Three electrons on a ring with a sideways force

Three electrons (ħ = m = 1) move in the continuum on a ring of circumference 8, with −4 ≤ x ≤ 4, in the potential v(x) = −0.2 cos(πx/4). They have the softened Coulomb repulsion w(r) = 1/√(r² + 0.25) along the chord r = (8/π)|sin(πΔx/8)|. E is the lowest doublet without flux. What does a flux Φ of half a quantum do?

Bounds, including those on w and one-electron levels, are rounded outwards (lower ones down, upper ones up). Gaps come from the printed numbers.

The lowest one-electron levels are:
Φ | orbital | free wavenumber | energy to first order in v | certified at least
0 | 1 | 0 | 0 + 0 | −0.057
0 | 2, 3 | ±(1/4)π | 0.308 + 0 ± 0 | 0.297, 0.353
0 | 4, 5 | ±(1/2)π | 1.234 + 0 ± 0 | 1.237, 1.238
½ | 1, 2 | ±(1/8)π | 0.077 + 0 ± 0.100 | −0.037, 0.158
½ | 3, 4 | ±(3/8)π | 0.694 + 0 ± 0 | 0.699, 0.704
Dropping w gives E ≥ −2 × 0.057 + 0.297 = 0.183, and w ≥ w(8/π) ≥ 0.385 for each of three pairs raises that to 1.338.

A preliminary trial state gives E ≤ 2.07. Bazley's inequality w ≥ P[P(w + c)⁻¹P]⁻¹P − c holds for any projection P and shift c > 0. If P keeps the orbital products with energy under the cutoff 2.07 + 3c, all others stay at or above 2.07, and a finite matrix gives the bound. Projected singly, the pairs in the orbitals (1,1,2), even or odd under exchange, would trade means for harmonic means:
pair | number | ⟨w⟩ | 1/⟨1/(w + 0.1)⟩ − 0.1
(1,1) even | 1 | 0.885 | 0.691
(1,2) odd | 1.5 | 0.763 − 0.255 ≈ 0.508 | 0.475
(1,2) even | 0.5 | 0.763 + 0.255 ≈ 1.018 | 0.820
First order is about 0.183 + 0.885 + 1.5 × 0.508 + 0.5 × 1.018 ≈ 2.339. The cutoff 2.37 keeps 26 doublets and gives 2.042. The best trial state's main configurations in the first eight orbitals have these uncertified weights.
orbitals | energy | in that matrix's lowest state | in the best trial state
(1,1,2) | −2 × 0.057 + 0.297 = 0.183 | 0.7503 | 0.7212
(1,2,3) | −0.057 + 0.297 + 0.353 = 0.593 | 0.1731 | 0.1831
(2,3,3) | 0.297 + 2 × 0.353 = 1.003 | 0.0349 | 0.0392
(1,2,5) | −0.057 + 0.297 + 1.238 = 1.478 | 0.0166 | 0.0201
(1,3,4) | −0.057 + 0.353 + 1.237 = 1.533 | 0.0132 | 0.0161
(1,1,4) | −2 × 0.057 + 1.237 = 1.123 | 0.0091 | 0.0105
(2,3,5) | 0.297 + 0.353 + 1.238 = 1.888 | 0.0016 | 0.0021
all others | – | 0.0012 | 0.0077

Rayleigh–Ritz gives upper bounds, and gaps are relative to w's effect, 1.88.
c | cutoff | states | lower | upper | gap | time
0.1 | 2.37 | 26 | 2.042 | 2.086 | 2.3% | 30 ms
0.7 | 4.17 | 66 | 2.0616 | 2.0686 | 0.37% | 30 ms
2 | 8.07 | 194 | 2.0657 | 2.0669 | 0.064% | 60 ms
5 | 17.07 | 578 | 2.06650 | 2.06665 | 0.0080% | 0.23 s
10 | 32.07 | 1466 | 2.066600 | 2.066614 | 0.00074% | 1.7 s
So 2.066600 ≤ E ≤ 2.066614. The trial state has ⟨Σw⟩ ≈ 1.69 and largest natural occupations 1.789, 0.977, 0.182, 0.027.

The same method encloses the other states.
state | bound without w | main orbitals and weight | lower | upper | minus E
lowest quartet at Φ = 0 | 0.593 | (1,2,3), 99% | 2.1393916 | 2.1393936 | [0.0727776, 0.0727936]
lowest doublet at Φ = ½ | 0.084 | (1,1,2), 81% | 1.960068 | 1.960083 | [−0.106546, −0.106517]
lowest quartet at Φ = ½ | 0.820 | (1,2,3), 99% | 2.3683089 | 2.3683109 | [0.3016949, 0.3017109]
The flux lowers the ground state by between 0.106517 and 0.106546. The ground state is a doublet at both fluxes.

Other repulsions give:
w | ground state at Φ = 0 | at Φ = ½ | shift
0.1/√(r² + 0.25) | doublet [0.39753, 0.39755] | doublet [0.29185, 0.29188] | [−0.10570, −0.10565]
0.25/√(r² + 0.25) | doublet [0.70292, 0.70299] | doublet [0.59240, 0.59246] | [−0.11059, −0.11046]
0.5/√(r² + 0.25) | doublet [1.18319, 1.18329] | doublet [1.07035, 1.07046] | [−0.11294, −0.11273]
1.5/√(r² + 0.25) | doublet [2.88798, 2.88813] | doublet [2.79013, 2.79029] | [−0.09800, −0.09769]